The π population of C2 in [NH₂CHCHCHCHNH₂]⁺ from density matrices under an energy cap

C₄H₈N₂⁺ is the planar all-trans zigzag NH₂–CH–CH–CH–CH–NH₂, numbered 1 to 6 in that order. Its chain bonds lie in the yz plane at ±30° to +y, with the even atoms towards +z, and all its angles are 120°. Its bonds, and their symmetric copies, are N1–C2 = 1.34, C2–C3 = 1.40, C3–C4 = 1.40, N–H = 1.01 and C–H = 1.09 Å. Ĥ is the Coulomb Hamiltonian of 7 π electrons (38 more are frozen) in 6 orbitals: π₁² π₂² π₃² π₄¹ of Hartree–Fock (ROHF) in cc-pVDZ, and the 2 virtual π combinations closest to the STO-3G space. Its rounded integrals define a finite-basis problem, not the continuum one. Energies are in mEh, with totals counted from E(ROHF) = −264.811 Eh. The spin-averaged Fock levels are π₁ −698 (24% each on N1 and N6), π₂ −674 (36% each on N1 and N6), π₃ −545 (31% each on C3 and C4), π₄ −279 (20% each on C3 and C4), π₅ 62 (34% each on C2 and C5) and π₆ 208 (29% each on C3 and C4). Percentages are uncertified weights of orbitals on atoms and, below, of vectors in excitations i → a of the ROHF determinant (only the largest are listed).

ψ is the lowest of 105 ²Bg states (in C₂h), and A is the π population of C2, the number of electrons in its atomic orbital, averaged over its C₂h images. Operators are projected on these states. Atomic orbitals are the valence STO-3G functions, projected on the active orbitals and Löwdin-orthogonalized. Enclose ⟨A⟩ in ψ by semidefinite programs over the 201 elements of the spin-averaged one- and two-electron density matrices, given the electron number N, the spin S and an upper bound U on the energy. Only the mean of S² is imposed, which is weaker than working in the state of largest S_z. Bounds are rounded outwards. Widths are taken from the printed bounds; other table entries, intermediate steps and diagnostics use unrounded values.

The one-electron matrix of A has the rounded eigenvalues 0 (×4), 0.5 (×2). Filling the unrounded ones from either end with 4 up spins and 3 down spins gives A₋ = 0 ≤ A ≤ A₊ = 2. Shell by shell, ROHF gives 2×0.1589 (π₁) + 2×0.1325 (π₂) + 2×0.0050 (π₃) + 0.1858 (π₄) ≈ 0.78. Every state has ⟨O†O⟩ ≥ 0 for O ~ aa (D), a†a† (Q) and a†a (G), and ⟨O†O + OO†⟩ ≥ 0 for aaa (T1) and a†aa (T2). For O ~ a†a that keep its spin and spatial symmetry, the eigenstate ψ also obeys 6 Brillouin equations ⟨[Ĥ, O]⟩ = 0 (B) and, being the lowest, stability, ⟨[O†, [Ĥ, O]]⟩ ≥ 0 (St). So ⟨A⟩ lies between the extremes of A over all density matrices that pass these tests and have ⟨Ĥ⟩ ≤ U; no gap is needed. With U = −33.99, from full CI, verified dual solutions give these intervals, whose widths are in units of 0.0534, the distance from ROHF's 0.7784 to the uncertified true 0.8318:
conditions | largest block | seconds | energy ≥ | ⟨A⟩ | width
D and occupations ≤ 2 | 12 | 0.093 | −2234 | [A₋, A₊] | 37
DQ | 12 | 0.12 | −161 | [0.58, 1.32] | 14
DQG | 18 | 0.25 | −49 | [0.69, 1.01] | 6.0
DQG + B | 18 | 0.24 | −49 | [0.79, 0.92] | 2.4
DQG + T1 + T2 | 108 | 3.8 | −35.8 | [0.77, 0.90] | 2.4
DQG + T1 + T2 + B | 108 | 3.7 | −35.8 | [0.815, 0.856] | 0.77

B removes 59% of the DQG width. It cannot raise the energy bound, since the relaxed set is closed under orbital rotations. T1 and T2 take the distance from that bound to U from 15.01 to 1.81, for which a square-root law predicts a width of 0.32×√(1.81/15.01) ≈ 0.11; it is 0.13. Keeping occupations between 0 and 2, DQG + B gives [0.77, 0.94] without D, [0.76, 1.03] without Q and [0.75, 1.23] without G.

On states of this N and S, with the squares O†O sorted by O's spin, the DQG certificates read, with rounded multipliers, A − 0.69 ⪰ 0.00539(U − Ĥ) + squares, whose mean in ψ includes 26% from singlet G, 26% from singlet D and 25% from singlet Q; and 1.01 − A ⪰ 0.00548(U − Ĥ) + squares, whose mean in ψ includes 29% from singlet Q, 29% from singlet G and 23% from singlet D. DQG's extreme one-electron density matrices (uncertified) differ most in:
element | of A | at the minimum | in ψ | at the maximum
π₁–π₅ | 0.231 | −0.094 | 0.026 | 0.163
π₂–π₄ | 0.157 | −0.039 | 0.049 | 0.165
π₄–π₆ | 0.184 | −0.056 | 0.030 | 0.117
π₂–π₆ | 0.155 | −0.054 | 0.013 | 0.087
The minimum has |⟨[Ĥ, O]⟩| = 160 for the rotation of π₁ into π₅, and a violated doublet T2 condition, led by a†(π₅) a(π₃) a(π₆). The maximum has |⟨[Ĥ, O]⟩| = 170 for the rotation of π₁ into π₅, and a violated doublet T2 condition, led by a†(π₅) a(π₆) a(π₃).

Looser caps give these intervals, beside the extremes over genuine states under the same cap:
cap U | all ²Bg states (uncertified) | DQG | DQG + B | DQG + B + St
none | – | [A₋, A₊] | [0.42, 1.88] | [0.62, 1.56]
0 (ROHF) | [0.59, 1.08] | [0.56, 1.14] | [0.75, 0.98] | [0.75, 0.98]
−33.0 (CISD) | [0.790, 0.874] | [0.69, 1.02] | [0.79, 0.92] | [0.79, 0.92]
−33.99 (full CI) | [0.8290, 0.8347] | [0.69, 1.01] | [0.79, 0.92] | [0.79, 0.92]

Under the ROHF cap, DQG + B gives a narrower interval than perfect knowledge of which density matrices belong to states would. With no cap, B and St leave 47% of DQG's interval, and B alone 73%. The ROHF value, 0.7784, is first excluded by DQG + B, and DQG + T1 + T2 + B proves that correlation in this space raises ⟨A⟩ by 0.036 to 0.078.